A local average in the hard-core lattice gas on the honeycomb lattice with two types of bond

The infinite honeycomb lattice has sites A to F in each cell (x,y). With a bare letter meaning cell 0, the bonds of type 1 are the translates of A–B, A–F(0,−1), B–E(1,−1), C–D(−1,0), C–E and D–F; those of type 2 are the translates of A–C, B–D and E–F. Each site holds n = 0 or 1 particles. The Boltzmann weight has a factor (1 − nᵢnⱼ) for each bond of type 1, 8^(nᵢnⱼ) for each bond of type 2 and (2/3)^nᵢ for each site. Bound ⟨nᵢ⟩ on site A, averaged over the lattice's symmetries, in any periodic Gibbs state.

Bounds are rounded outwards (lower ones down, upper ones up), and the gaps between them come from the printed numbers.

Averaging over lattice symmetries keeps a state Gibbs. In a Gibbs state any finite set of free sites has Boltzmann probabilities given its boundary (the Dobrushin–Lanford–Ruelle equations), but the boundary's distribution is unknown. So any quantity's average lies between its least and greatest conditional mean, and terms that average to zero by symmetry may be added to it first. The tables give these conditional means, with one boundary state for each distinct row of means, and in each ⟨X⟩ is the wanted average. Boundary states that break an exclusion, or leave the free sites no allowed state, cannot occur and are left out.

Let site 0 = A be free, with the boundary 1 = B, 2 = F(0,−1), 3 = C. Take X = n₀, Y = (n₁ + n₂)/2 and V = n₃. By symmetry ⟨X⟩ = ⟨Y⟩ and ⟨X⟩ = ⟨V⟩.
boundary | odds 0:1 | X | Y | V | X − (4/9)(X − Y) | X − (5/12)(X − Y) + (5/11)(X − V)
000 | 3:2 | 2/5 | 0 | 0 | 2/9 | 0.415
001 | 3:16 | 16/19 | 0 | 1 | 0.468 | 263/627
010 | 1:0 | 0 | 1/2 | 0 | 2/9 | 0.208
011 | 1:0 | 0 | 1/2 | 1 | 2/9 | −0.246
110 | 1:0 | 0 | 1 | 0 | 0.444 | 0.417
111 | 1:0 | 0 | 1 | 1 | 0.444 | −0.038
X − (4/9)(X − Y) is least at 000, 010 and 011, so ⟨X⟩ ≥ 2/9. X − (5/12)(X − Y) + (5/11)(X − V) is greatest at 001, so ⟨X⟩ ≤ 263/627.

Let sites 0 = A and 1 = B be free, with the boundary 2 = F(0,−1), 3 = C, 4 = E(1,−1), 5 = D. Take X = (n₀ + n₁)/2, Y = (n₂ + n₄)/2 and V = (n₃ + n₅)/2. By symmetry ⟨X⟩ = ⟨Y⟩ and ⟨Y⟩ = ⟨V⟩.
boundary | odds 00:01:10 | X | Y | V | X − (2/9)(X − Y) + (2/15)(Y − V) | X + (3/8)(X − Y) + (2/5)(Y − V)
0000 | 3:2:2 | 2/7 | 0 | 0 | 2/9 | 11/28
0001 | 3:16:2 | 3/7 | 0 | 1/2 | 0.267 | 0.389
0010 | 3:0:2 | 1/5 | 1/2 | 0 | 0.333 | 0.288
0011 | 3:0:2 | 1/5 | 1/2 | 1/2 | 0.267 | 0.088
0101 | 3:16:16 | 16/35 | 0 | 1 | 2/9 | 0.229
0110 | 3:0:16 | 8/19 | 1/2 | 1/2 | 0.439 | 0.391
0111 | 3:0:16 | 8/19 | 1/2 | 1 | 0.372 | 0.191
1010 | 1:0:0 | 0 | 1 | 0 | 0.356 | 0.025
1011 | 1:0:0 | 0 | 1 | 1/2 | 0.289 | −0.175
1111 | 1:0:0 | 0 | 1 | 1 | 2/9 | −0.375
X − (2/9)(X − Y) + (2/15)(Y − V) is least at 0000, 0101 and 1111, so ⟨X⟩ ≥ 2/9. X + (3/8)(X − Y) + (2/5)(Y − V) is greatest at 0000, so ⟨X⟩ ≤ 11/28.

Let sites 0 = E(1,−1), 1 = A and 2 = B be free, with the boundary 3 = C(1,−1), 4 = F(1,−1), 5 = F(0,−1), 6 = C, 7 = D. Take X = (n₀ + n₁)/2, Y = n₂, V = n₇ and W = (n₃ + n₅)/2. By symmetry ⟨X⟩ = ⟨Y⟩, ⟨Y⟩ = ⟨V⟩ and ⟨X⟩ = ⟨W⟩.
boundary | odds 000:001:010:100:110 | X | Y | V | W | X − (6/13)(X − Y) + (1/8)(Y − V) − (1/16)(X − W) | X − (13/19)(X − Y) + (13/24)(Y − V) + (4/35)(X − W)
00000 | 9:6:6:6:4 | 10/31 | 6/31 | 0 | 0 | 0.267 | 0.376
00001 | 9:48:6:6:4 | 10/73 | 48/73 | 1 | 0 | 0.326 | 0.323
00010 | 9:6:48:6:32 | 59/101 | 6/101 | 0 | 0 | 0.313 | 0.324
00011 | 9:48:48:6:32 | 59/143 | 48/143 | 1 | 0 | 0.268 | 0.047
00100 | 3:2:0:2:0 | 1/7 | 2/7 | 0 | 1/2 | 111/416 | 0.355
00101 | 3:16:0:2:0 | 1/21 | 16/21 | 1 | 1/2 | 0.376 | 0.356
01010 | 9:6:48:48:256 | 304/367 | 6/367 | 0 | 0 | 0.404 | 0.376
01011 | 9:48:48:48:256 | 304/409 | 48/409 | 1 | 0 | 0.298 | −0.078
01100 | 3:2:0:16:0 | 8/21 | 2/21 | 0 | 1/2 | 0.268 | 0.223
01101 | 3:16:0:16:0 | 8/35 | 16/35 | 1 | 1/2 | 0.283 | 0.060
10100 | 3:2:0:0:0 | 0 | 2/5 | 0 | 1 | 0.297 | 0.376
10101 | 3:16:0:0:0 | 0 | 16/19 | 1 | 1 | 0.431 | 0.3764
X − (6/13)(X − Y) + (1/8)(Y − V) − (1/16)(X − W) is least at 00100, so ⟨X⟩ ≥ 111/416. X − (13/19)(X − Y) + (13/24)(Y − V) + (4/35)(X − W) is greatest at 10101, so ⟨X⟩ ≤ 0.3764.

Using every such identity gives a linear program for the boundary states' probabilities. Each row below adds one set of free sites, which replaces any that it contains. Gaps are relative to |⟨nᵢ⟩|, which is 0.307 at the last row's midpoint.
region added | unknowns | ⟨nᵢ⟩ ≥ | ⟨nᵢ⟩ ≤ | gap | time
each single site | 6 | 0.222 | 0.418 | 64% | <0.01 s
A, C | 7 | 0.233 | 0.418 | 60% | <0.01 s
A, B | 17 | 0.256 | 0.349 | 30% | <0.01 s
E(1,−1), A, B | 27 | 0.278 | 0.340 | 20% | 0.01 s
A, B, C | 52 | 0.283 | 0.327 | 14% | 0.04 s
D(−1,0), A, B, C | 56 | 0.289 | 0.324 | 11% | 0.03 s
D(0,−1), C(1,−1), E(1,−1), A, B | 76 | 0.290 | 0.323 | 11% | 0.04 s
D(0,−1), F(0,−1), C(1,−1), E(1,−1), A, B | 49 | 0.290 | 0.323 | 11% | 0.02 s
D(0,−1), F(0,−1), A(1,−1), C(1,−1), E(1,−1), A, B | 108 | 0.298 | 0.317 | 6.2% | 0.08 s
D(0,−1), F(0,−1), A(1,−1), C(1,−1), E(1,−1), A, B, C | 112 | 0.298 | 0.316 | 5.9% | 0.08 s

In row 10, the range is [0.117, 0.519] from one region and its own symmetries alone, [0.290, 0.355] with identities between single sites and [0.297, 0.318] with those between pairs. The largest shifts, in total variation, that each neighbour alone can cause in a site's distribution sum to as much as 2×16/19 + 42/95 ≈ 2.13, so Dobrushin's criterion does not apply. With the weight 8^(nᵢnⱼ) changed to w^(nᵢnⱼ), row 10 gives [0.269, 0.274] at w = 3, [0.285, 0.296] at w = 5 and [0.312, 0.343] at w = 15.